Temple's bound with a proved gap for a 12-site piece of the triangular lattice in the Hubbard model

The sites, with one orbital each, lie on a triangular grid:

   1       2
     3   4   5
   6       7   8   9
10  11          12

The 16 nearest-neighbour bonds are 3–4–5, 7–8–9, 10–11, 1–3, 2–4, 2–5, 3–6, 4–7, 5–7, 5–8, 6–10, 6–11, 8–12 and 9–12. The Hamiltonian is H = −t Σ hᵢⱼ + U Σ nᵢ↑nᵢ↓, where hᵢⱼ = Σσ (c†ᵢσ cⱼσ + h.c.) hops along a bond. Here t = 1 and U = 3, so energies are in units of t.

With four electrons and total spin 0, this finite lattice model has 1,716 multiplets, with energies E₀ ≤ E₁ ≤ …. We bound E₀ from both sides, using only products of the Hamiltonian with vectors.

Bounds are rounded outwards: lower ones (including Temple's ρ) down, and upper ones (the mean energies) up. Differences and percentages come from the printed numbers.

Temple's inequality says that a state with mean energy m and variance σ² gives E₀ ≥ m − σ²/(ρ − m), provided that m < ρ ≤ E₁. It follows from ⟨(H − E₀)(H − ρ)⟩ ≥ 0. A Ritz value for E₁ is an upper bound, so it can't serve as ρ. But the repulsion is positive, so no level Eⱼ falls as U grows, and at U = 0 all are known. The one-electron levels are −3.1699, −2.2554, −1.8252, −1.0423, −0.1851, 0.3723, 0.8082, 1 (twice), 1.4526, 1.6777 and 2.1671. Listing their occupations from the lowest up, the free singlets begin:

level | occupations | energy
E₀ | 22 | −10.8506
E₁ | 211 | −10.4204
E₂ | 202 | −9.9902
E₃ | 2101 | −9.6375
E₄ | 121 | −9.5059
E₅ | 2011 | −9.2073

The free E₁ gives ρ = −10.421, but at U = 3 the best trial state has m = −10.0163945, which is above it. So start from E₃ ≥ −9.638 and raise U in steps, with the start and the steps planned from the numerical low spectrum up to the final U. Eⱼ ≥ x means that at most j levels lie below x, so finding i of them in a window under x leaves at most j − i below the window, there and at all larger U. Residuals verify each value to 10⁻⁴ (0.01 s in all, without the planning).

U | known | eigenvalues found below that | conclusion
0.75 | E₃ ≥ −9.638 | −9.6513 | E₂ ≥ −9.652
2.7 | E₂ ≥ −9.652 | −9.6649 | E₁ ≥ −9.665

So ρ = −9.665 is valid at U = 3, whereas such a chain from E₂ is estimated to end near −9.99. The trial states are Lanczos vectors grown from the free ground singlet, which has Σ⟨nᵢ↑nᵢ↓⟩ = 0.0009 + 0.0078 + 0.0294 + 0.0436 + 0.0633 + 0.1030 + 0.0349 + 0.0452 + 2×0.0041 + 2×0.0403 = 0.4169, and so m ≈ −10.8506 + 3×0.4169. The tridiagonal matrix begins with −9.60, −1.08, −0.15, 2.20, −0.84 on its diagonal and 1.69, 2.84, 6.75, 5.01 beside it. Lehmann's bound is Temple's for the vector of the same Krylov space that makes it highest. Widths are shares of the 0.417 that m gains in all.

Lanczos steps | m ≥ E₀ | σ² | ρ − m | Temple | width | Lehmann | width
0 | −9.599 | 2.87 | −0.066 | no bound | – | no bound | –
1 | −9.924 | 0.285 | 0.259 | −11.03 | 265% | −10.94 | 244%
2 | −9.956 | 0.161 | 0.291 | −10.51 | 133% | −10.31 | 85%
3 | −9.978 | 0.0789 | 0.313 | −10.24 | 63% | −10.12 | 34%
4 | −9.992 | 0.0437 | 0.327 | −10.13 | 33% | −10.057 | 16%
6 | −10.005 | 0.0226 | 0.340 | −10.072 | 16% | −10.027 | 5.3%
8 | −10.0118 | 0.00940 | 0.3468 | −10.039 | 6.5% | −10.0192 | 1.8%
10 | −10.0148 | 0.00617 | 0.3498 | −10.033 | 4.4% | −10.0175 | 0.65%
12 | −10.01616 | 0.00127 | 0.35116 | −10.0198 | 0.87% | −10.01697 | 0.19%
15 | −10.016381 | 0.000057 | 0.351381 | −10.01655 | 0.041% | −10.016463 | 0.020%
20 | −10.0163945 | 0.00000055 | 0.3513945 | −10.016397 | 0.00060% | −10.016396 | 0.00036%

Taking E₀ ≈ −10.0163945, after four steps the upper bound is off by 0.024 and Temple's by 0.11. The inequality allows the admixed states to sit at ρ, 0.351 above E₀, while their typical excitation energy σ²/(m − E₀) is 0.0437/0.024 ≈ 1.8. The numerical E₁ ≈ −9.608 in place of ρ would narrow Temple's last bracket by a factor of 1.16. Temple's last bound is −10.016397, and Lehmann's best gives −10.016396 ≤ E₀ ≤ −10.0163945. This singlet is nondegenerate, with the next at least 0.3513945 higher.